Free energy of a sixteen-vertex model on the square lattice

Each edge of the infinite square lattice is empty (0) or carries a bond (1). A vertex has Boltzmann weight 2 with no bond; 1 with three bonds; 3 with four bonds; and is otherwise forbidden. Bound κ = lim Z^(1/N), where Z sums these weights on a rectangle of N vertices, with the outgoing edges free. The free energy per vertex is −kT ln κ.

Bounds are rounded outwards (lower ones down, upper ones up), and the gaps between them come from the printed numbers.

Let λₙ and μₙ be the growth factors of Z per row on an open strip and on a cylinder, with rows of n vertices. Building Z column by column instead uses a matrix S that is symmetric, because the weights are mirror symmetric. Rayleigh's principle for S, with half of a strip as trial vector, gives κ^(n−m) ≥ λₙ/λₘ for even m < n, and tr Sⁿ gives κⁿ ≤ μₙ for even n (Calkin–Wilf).

Each growth factor is the top eigenvalue of a transfer matrix T, in which a row stands for the n edges that lead to the next. Rows equivalent under spatial symmetry form one class. Entry (i, j) sums the weights of all rows of class j that can follow one of class i. Rows that are forbidden, or that nothing can follow, are left out.

With no vertices a row is one free edge, so λ₀ = 2.
Strip of 1, on 0, 1: T = [2 1; 1 5], so λ₁ = (7 + √13)/2 ≈ 5.3028.
Strip of 2, on 00, 01, 11: T = [4 0 1; 0 3 4; 1 8 17] has the characteristic factor x³ − 24x² + 98x − 73, so λ₂ ≈ 19.059.
Cylinder of 2, joined both ways round, on 00, 01, 11: T = [4 0 1; 0 1 3; 1 6 11] has the characteristic factor x³ − 16x² + 40x + 29, so μ₂ ≈ 12.659.
Strip of 3, on 000, 001, 010, 011, 101, 111: T = [8 0 0 0 0 1; 0 4 0 1 0 4; 0 0 0 4 1 3; 0 1 2 11 4 13; 0 0 1 8 2 16; 1 8 3 26 16 56] maps (4, 16, 15, 60, 66, 239) to (271, 1080, 1023, 4077, 4451, 16177), so 4451/66 ≤ λ₃ ≤ 1023/15. Numerically, λ₃ ≈ 67.699.
Cylinder of 3, on 000, 001, 011, 111: T = [8 0 0 1; 0 0 1 3; 0 1 8 10; 1 9 30 36] maps (3, 8, 30, 110) to (134, 360, 1348, 4935), so 134/3 ≤ μ₃ ≤ 360/8. Numerically, μ₃ ≈ 44.878.
Strip of 4, on 0000, 0001, 0010, 0011, 0101, 0110, 0111, 1001, 1011, 1111: T = [16 0 0 0 0 0 0 0 0 1; 0 8 0 0 0 0 1 0 0 4; 0 0 0 4 0 0 2 0 1 3; 0 0 4 17 0 0 3 0 4 13; 0 0 0 0 1 2 11 0 6 12; 0 0 0 0 4 4 12 1 6 10; 0 1 2 3 11 6 36 4 25 43; 0 0 0 0 0 1 8 4 0 16; 0 0 1 4 6 3 25 0 24 52; 1 8 6 26 24 10 86 16 104 185], so λ₄ ≈ 240.58.
Cylinder of 4, on 0000, 0001, 0011, 0101, 0111, 1111: T = [16 0 0 0 0 1; 0 0 0 0 1 3; 0 0 5 0 6 10; 0 0 0 1 10 9; 0 1 6 5 35 33; 1 12 40 18 132 119] maps (1, 3, 11, 11, 40, 146) to (162, 478, 1755, 1725, 6342, 23329), so 1725/11 ≤ μ₄ ≤ 162. Numerically, μ₄ ≈ 159.48.

Each eigenvalue lies between a Rayleigh quotient and the largest ratio (Tv)ᵢ/vᵢ of a positive vector (Collatz–Wielandt), and what follows uses those enclosures unrounded, or the exact values. The table takes the best m, and gives the least gap so far in ln κ over the estimated entropy, Δ ≈ 0.463 per vertex.
n | m | κ ≥ | κ ≤ | gap/Δ | time
1 | 0 | 2.6513 | – | – | <0.01 s
2 | 0 | 3.0869 | 3.5580 | 31% | <0.01 s
3 | 2 | 3.5520 | – | 0.36% | <0.01 s
4 | 2 | 3.55287 | 3.55368 | 0.049% | <0.01 s
5 | 4 | 3.5536713 | – | 0.00053% | <0.01 s
6 | 4 | 3.5536722381 | 3.5536730585 | 5.0×10⁻⁵% | <0.01 s
7 | 6 | 3.5536730551 | – | 2.1×10⁻⁷% | <0.01 s

Parity matters here: λ₂/λ₁ = 3.594 exceeds κ and μ₃^(1/3) = 3.5536715 is below κ. The trial vector may also weight the states 0, 1 along each side of the strip: (1, 3) lifts √(λ₂/λ₀) from 3.0869 to 3.5481, and (1, 3) lifts √(λ₄/λ₂) from 3.5528797 to 3.5536672.

Altogether 3.5536730551 ≤ κ ≤ 3.5536730585, so 1.26798173200 ≤ ln κ ≤ 1.26798173296. With all weights raised to the powers 1 ∓ 0.0001, μ₆ gives κ ≤ 3.5533868357 and κ ≤ 3.5539593186. As ln κ is convex in that power, chords to κ ≥ 3.5536730551 bound its slope, the mean log weight per vertex: 0.805450 ≤ ⟨ln w⟩ ≤ 0.805511. So the entropy has 0.462470 ≤ ln κ − ⟨ln w⟩ ≤ 0.462532.